A particle in a polyomino of 16 squares with two partitions

· A B · ·
C D E · ·
F G H I ·
J K L M N
O P · · ·

A to P are unit squares. Walls of zero thickness stand between I and M and between J and K. Bound the lowest eigenvalue λ of the continuum −∇² in the lettered region, with ψ = 0 on its walls. Where is the coarse lower bound's slack?

Bounds are rounded outwards (lower ones down, upper ones up). Gaps come from the printed bounds.

Enlarging the region lowers λ, so the enclosing 5×5 box gives λ ≥ π²(1/25 + 1/25) ≥ 0.7895. Rounding it into a disc of the same area 16 also lowers it (Faber–Krahn), so λ ≥ 2.4048²π/16 ≥ 1.135. Along a wall-to-wall chord of length ℓ, the kinetic energy is at least π²/ℓ² per unit probability. Summed over the axis-parallel chords through a point, 1/ℓ² is 1/25 + 1/16 = 41/400 in G and K; 1/16 + 1/16 = 1/8 in F, H and L; 1/25 + 1/9 = 34/225 in D; 1/16 + 1/9 = 25/144 in C and E; 1/25 + 1/4 = 29/100 in A and P; 1/16 + 1/4 = 5/16 in B and O; and no less in I, J, M and N. So λ ≥ 41π²/400 ≥ 1.011.

The inscribed 2×4 rectangle ABDEGHKL gives λ ≤ 5π²/16 ≤ 3.085. A better trial state mixes the normalized ground states of three rectangles, each extended by zero: u₁ on ABDEGHKL (2×4, level 3.085), u₂ on CDEFGH (3×2, level 3.565) and u₃ on FGHI (4×1, level 10.49). Where they overlap, (∫uᵢuⱼ, ∫∇uᵢ·∇uⱼ) is (0.687, 1.18) for u₁u₂; (0.491, 0.607) for u₁u₃; (0.534, 1.65) for u₂u₃. These are rounded to the safe side, and ψ = 10u₁ + 7u₂ + u₃ has ∫ψ² ≥ 263.476 and ∫|∇ψ|² ≤ 694.115, so λ ≤ 2.635.

Hersch's method gives each shared edge its own number p, and adds p∫ψ² over that edge to the energy on one side and −p∫ψ² on the other, which changes nothing in total. Each square then separates into intervals with these Robin coefficients at their ends (∞ at walls), and λ is at least the lowest square's level. The table gives each interval's two coefficients and its ground state, with rounded constants and coordinates measured within the square, and adds up the exact levels, each rounded down.

square | x ends: ground state | y ends: ground state | level ≥
A | (∞, 0.4): sin(1.79x) | (−1.4, ∞): sinh(1.14(1−y)) | 3.206 − 1.301 = 1.905
B | (−0.4, ∞): sin(1.26(1−x)) | (−0.9, ∞): sin(0.542(1−y)) | 1.598 + 0.294 = 1.892
C | (∞, −1.1): sinh(0.553x) | (−0.1, ∞): sin(1.50(1−y)) | −0.307 + 2.263 = 1.956
D | (1.1, 0.4): cos(1.12x − 0.78) | (−0.2, 1.4): sin(0.805(1−y) + 0.52) | 1.253 + 0.648 = 1.901
E | (−0.4, ∞): sin(1.26(1−x)) | (−0.3, 0.9): sin(0.524(1−y) + 0.53) | 1.598 + 0.274 = 1.872
F | (∞, −0.8): sin(0.759x) | (2.7, 0.1): sin(1.23y + 0.43) | 0.576 + 1.502 = 2.078
G | (0.8, 0.2): cos(0.926x − 0.71) | (1.1, 0.2): cos(1.02y − 0.82) | 0.856 + 1.036 = 1.892
H | (−0.2, 2.8): sin(1.03(1−x) + 0.35) | (0.6, 0.3): cos(0.905y − 0.59) | 1.054 + 0.819 = 1.873
I | (−2.8, ∞): sinh(2.78(1−x)) | (∞, ∞): sin(πy) | −7.720 + 9.869 = 2.149
J | (∞, ∞): sin(πx) | (−1.3, −2.7): cosh(2.76y − 0.51) | 9.869 − 7.622 = 2.247
K | (∞, 0.3): sin(1.74x) | (1.8, −1.1): sinh(1.02y + 0.65) | 3.032 − 1.051 = 1.981
L | (−0.3, 2.8): sin(0.938(1−x) + 0.32) | (∞, −0.6): sin(1.05y) | 0.879 + 1.108 = 1.987
M | (−2.8, 2.8): exp(−2.8x) | (∞, ∞): sin(πy) | −7.840 + 9.869 = 2.029
N | (−2.8, ∞): sinh(2.78(1−x)) | (∞, ∞): sin(πy) | −7.720 + 9.869 = 2.149
O | (∞, −1.7): sinh(1.55x) | (∞, 1.3): sin(2.12y) | −2.418 + 4.497 = 2.079
P | (1.7, ∞): sin(2.22(1−x)) | (∞, −1.8): sinh(1.68y) | 4.944 − 2.819 = 2.125

Hence λ ≥ 1.872, set by E. Subdividing tightens this. Each row below uses the optimal p on its grid for the lower bound, and Rayleigh–Ritz with piecewise biquadratic functions for the upper one. Graded parts grow as 1:3:5:… from both ends.

parts per side | numbers p | functions | lower | upper | gap/upper | time
1 | 20 | 40 | 1.918 | 2.178 | 12% | 9 ms
2 equal | 104 | 208 | 1.979 | 2.141 | 7.6% | 20 ms
4 equal | 464 | 928 | 2.037 | 2.123 | 4.1% | 50 ms
8 equal | 1952 | 3904 | 2.070 | 2.115 | 2.1% | 0.2 s
8 graded | 1952 | 3904 | 2.089 | 2.109 | 0.95% | 0.2 s
16 graded | 8000 | 16000 | 2.1009 | 2.1069 | 0.28% | 1.1 s

The certificate's 1.872 closes 76% of the gap between Faber–Krahn's 1.135 and the upper bound 2.1069.

With undivided squares, the best p makes all 16 levels equal, and their Lagrange multipliers act as probabilities. On the best trial state the 16 inequalities have a total slack of 2.1069 − 1.918 ≈ 0.19. The shares, uncertified, are:

square | multiplier | trial probability | slack
G | 26.3% | 26.8% | 24.0%
D | 21.5% | 22.8% | 18.0%
H | 16.6% | 16.6% | 19.0%
E | 10.1% | 11.5% | 2.0%
F | 5.8% | 4.9% | 7.2%
K | 5.2% | 4.4% | 9.5%
L | 5.0% | 4.1% | 5.1%
C | 4.0% | 3.8% | 2.8%
A | 2.5% | 2.5% | 2.9%
B | 1.7% | 1.9% | 0.3%
I | 0.6% | 0.4% | 2.4%
J | 0.3% | 0.1% | 3.3%
M | 0.2% | 0.1% | 1.8%
P | 0.2% | 0.1% | 1.6%
the other two together | <0.1% | <0.1% | 0.1%